A sum of squares for a compass model in a field on a hexagon

Each site has a spin ½ with Pauli matrices X, Y, Z, and a string is a product of these. Enclose the lowest eigenvalue E₀ of
  (a) H = −Y₁Y₂ − X₁X₆ − Z₂Z₃ − X₃X₄ − Y₄Y₅ − Z₅Z₆ − X₁ − X₂ − X₃ − X₄ − X₅ − X₆
  (b) H = −4Z₁Z₂ − 4X₁X₆ − 4X₂X₃ − 4Z₃Z₄ − 4X₄X₅ − 4Z₅Z₆ − X₁ − X₂ − X₃ − X₄ − X₅ − X₆

Bounds are rounded outwards (lower ones down, upper ones up). Unless stated otherwise, percentages come from the rounded numbers as printed.

(a) Giving each term its own lowest eigenvalue, E₀ ≥ −12. The aim is to write the energy as a constant plus squares A†A, whose means cannot be negative. H is unchanged by the site permutation (1 4)(2 5)(3 6). Average the ground state over the group that this generates, and write ≃ between operators that then have equal means. Then H ≃ −2Y₁Y₂ − 2X₁X₆ − 2Z₂Z₃ − 2X₁ − 2X₂ − 2X₃. In A†A, two strings with real coefficients leave a cross term only if they commute, and a relative factor i reverses that. Take
  A₁ = 7 − 3Z₂Z₃ − 6X₃ + iZ₂Y₃X₄
    A₁†A₁ = 95 − 42Z₂Z₃ − 84X₃ − 6X₃X₄ + 12Z₂Z₃X₄ ≃ 95 − 42Z₂Z₃ − 84X₃ − 6X₁X₆ + 12X₁Z₅Z₆
  A₂ = 5 + Z₅Z₆ − 9X₁ + 4X₆ + 3iZ₁Y₂
    A₂†A₂ = 132 + 10Z₅Z₆ − 90X₁ + 40X₆ − 18X₁Z₅Z₆ − 72X₁X₆ − 54Y₁Y₂ ≃ 132 + 10Z₂Z₃ − 90X₁ + 40X₃ − 18X₁Z₅Z₆ − 72X₁X₆ − 54Y₁Y₂
  A₃ = 6Z₂ − 2Z₃ − 5iY₂ + 2iY₁X₂
    A₃†A₃ = 69 − 24Z₂Z₃ − 60X₂ − 24Y₁Y₂
Let W = 3A₁†A₁ + 2A₂†A₂ + 3A₃†A₃, and compare it with the energy term by term:
operator | coefficient in W | in 90H
Y₁Y₂ | 2·(−54) + 3·(−24) = −180 | −180
X₁X₆ | 3·(−6) + 2·(−72) = −162 | −180
Z₂Z₃ | 3·(−42) + 2·10 + 3·(−24) = −178 | −180
X₁ | 2·(−90) = −180 | −180
X₂ | 3·(−60) = −180 | −180
X₃ | 3·(−84) + 2·40 = −172 | −180
X₁Z₅Z₆ | 3·12 + 2·(−18) = 0 | 0
1 | 3·95 + 2·132 + 3·69 = 756 | 0
So 90H ≃ W − 756 − 18X₁X₆ − 2Z₂Z₃ − 8X₃. As ⟨W⟩ ≥ 0 and no string's mean exceeds 1 in size, E₀ ≥ (−756 − 18 − 2 − 8)/90 = −392/45 ≥ −8.7112.

For an upper bound, take these blocks side by side (unnormalized, with Z = 1 on ↑):
  3|↑↑↑⟩ + 2|↑↑↓⟩ + 3|↑↓↑⟩ + 4|↑↓↓⟩ + 4|↓↑↑⟩ + 3|↓↑↓⟩ + 2|↓↓↑⟩ + 3|↓↓↓⟩ on sites 1, 2 and 3, with ⟨X₁⟩ = ⟨X₃⟩ = 18/19, ⟨X₂⟩ = 17/19, ⟨Y₁Y₂⟩ = ⟨Z₂Z₃⟩ = 6/19
  3|↑↑↑⟩ + 2|↑↑↓⟩ + 3|↑↓↑⟩ + 4|↑↓↓⟩ + 4|↓↑↑⟩ + 3|↓↑↓⟩ + 2|↓↓↑⟩ + 3|↓↓↓⟩ on sites 4, 5 and 6, with ⟨X₄⟩ = ⟨X₆⟩ = 18/19, ⟨X₅⟩ = 17/19, ⟨Y₄Y₅⟩ = ⟨Z₅Z₆⟩ = 6/19
A term's mean is the product of its parts' means in the blocks. This gives ⟨H⟩ = −6/19 − (18/19)·(18/19) − 6/19 − (18/19)·(18/19) − 6/19 − 6/19 − 18/19 − 17/19 − 18/19 − 18/19 − 17/19 − 18/19 = −3118/361 ≤ −8.6371.

Hence −8.7112 ≤ E₀ ≤ −8.6371, a gap of 0.86% of the trial energy's depth below the spectrum's mean (at 0). Numerically (uncertified) E₀ ≈ −8.6400, so the lower bound has 96% of the slack. Of the unrounded lower bound's slack in the ground state, in shares rounded to add up, the squares in turn hold 13%, 21%, 11%, and the leftover terms 55%.

(b) Term by term, E₀ ≥ −30. H is unchanged by the site permutations (1 3 5)(2 4 6) and (1 2)(3 6)(4 5). Average the ground state over the group that these generate, and write ≃ between operators that then have equal means. Then H ≃ −12Z₁Z₂ − 12X₁X₆ − 6X₁. Take
  A₁ = 9 − 4X₂X₃ − 5Z₃Z₄ − 4X₃ − iZ₁Y₂ + iX₂Y₃Z₄
    A₁†A₁ = 140 − 82X₂X₃ − 82Z₃Z₄ − 72X₃ + 32X₂ − 8Z₁Z₂X₃ + 8X₂Z₃Z₄ ≃ 140 − 82X₁X₆ − 82Z₁Z₂ − 40X₁
Let W = 7A₁†A₁:
operator | in W | in 48H
Z₁Z₂ | 7·(−82) = −574 | −576
X₁X₆ | 7·(−82) = −574 | −576
X₁ | 7·(−40) = −280 | −288
1 | 7·140 = 980 | 0
So 48H ≃ W − 980 − 2Z₁Z₂ − 2X₁X₆ − 8X₁. Thus E₀ ≥ (−980 − 2 − 2 − 8)/48 = −62/3 ≥ −20.6667.

For an upper bound, take these blocks side by side:
  3|↑↑↑⟩ + 3|↑↑↓⟩ + 2|↑↓↑⟩ + 2|↑↓↓⟩ + 2|↓↑↑⟩ + 2|↓↑↓⟩ + 3|↓↓↑⟩ + 3|↓↓↓⟩ on sites 1, 2 and 3, with ⟨X₁⟩ = ⟨X₂⟩ = ⟨X₂X₃⟩ = 12/13, ⟨X₃⟩ = 1, ⟨Z₃⟩ = 0, ⟨Z₁Z₂⟩ = 5/13
  3|↑↑↑⟩ + 2|↑↑↓⟩ + 2|↑↓↑⟩ + 3|↑↓↓⟩ + 3|↓↑↑⟩ + 2|↓↑↓⟩ + 2|↓↓↑⟩ + 3|↓↓↓⟩ on sites 4, 5 and 6, with ⟨X₄⟩ = 1, ⟨Z₄⟩ = 0, ⟨X₅⟩ = ⟨X₆⟩ = ⟨X₄X₅⟩ = 12/13, ⟨Z₅Z₆⟩ = 5/13
This gives ⟨H⟩ = −4·(5/13) − 4·(12/13)·(12/13) − 4·(12/13) − 4·(12/13) − 4·(5/13) − 12/13 − 12/13 − 1 − 1 − 12/13 − 12/13 = −3306/169 ≤ −19.5621.

Hence −20.6667 ≤ E₀ ≤ −19.5621, a gap of 5.6% of the trial energy's depth below the spectrum's mean (at 0). Numerically E₀ ≈ −20.4401, so the upper bound has 79% of the slack.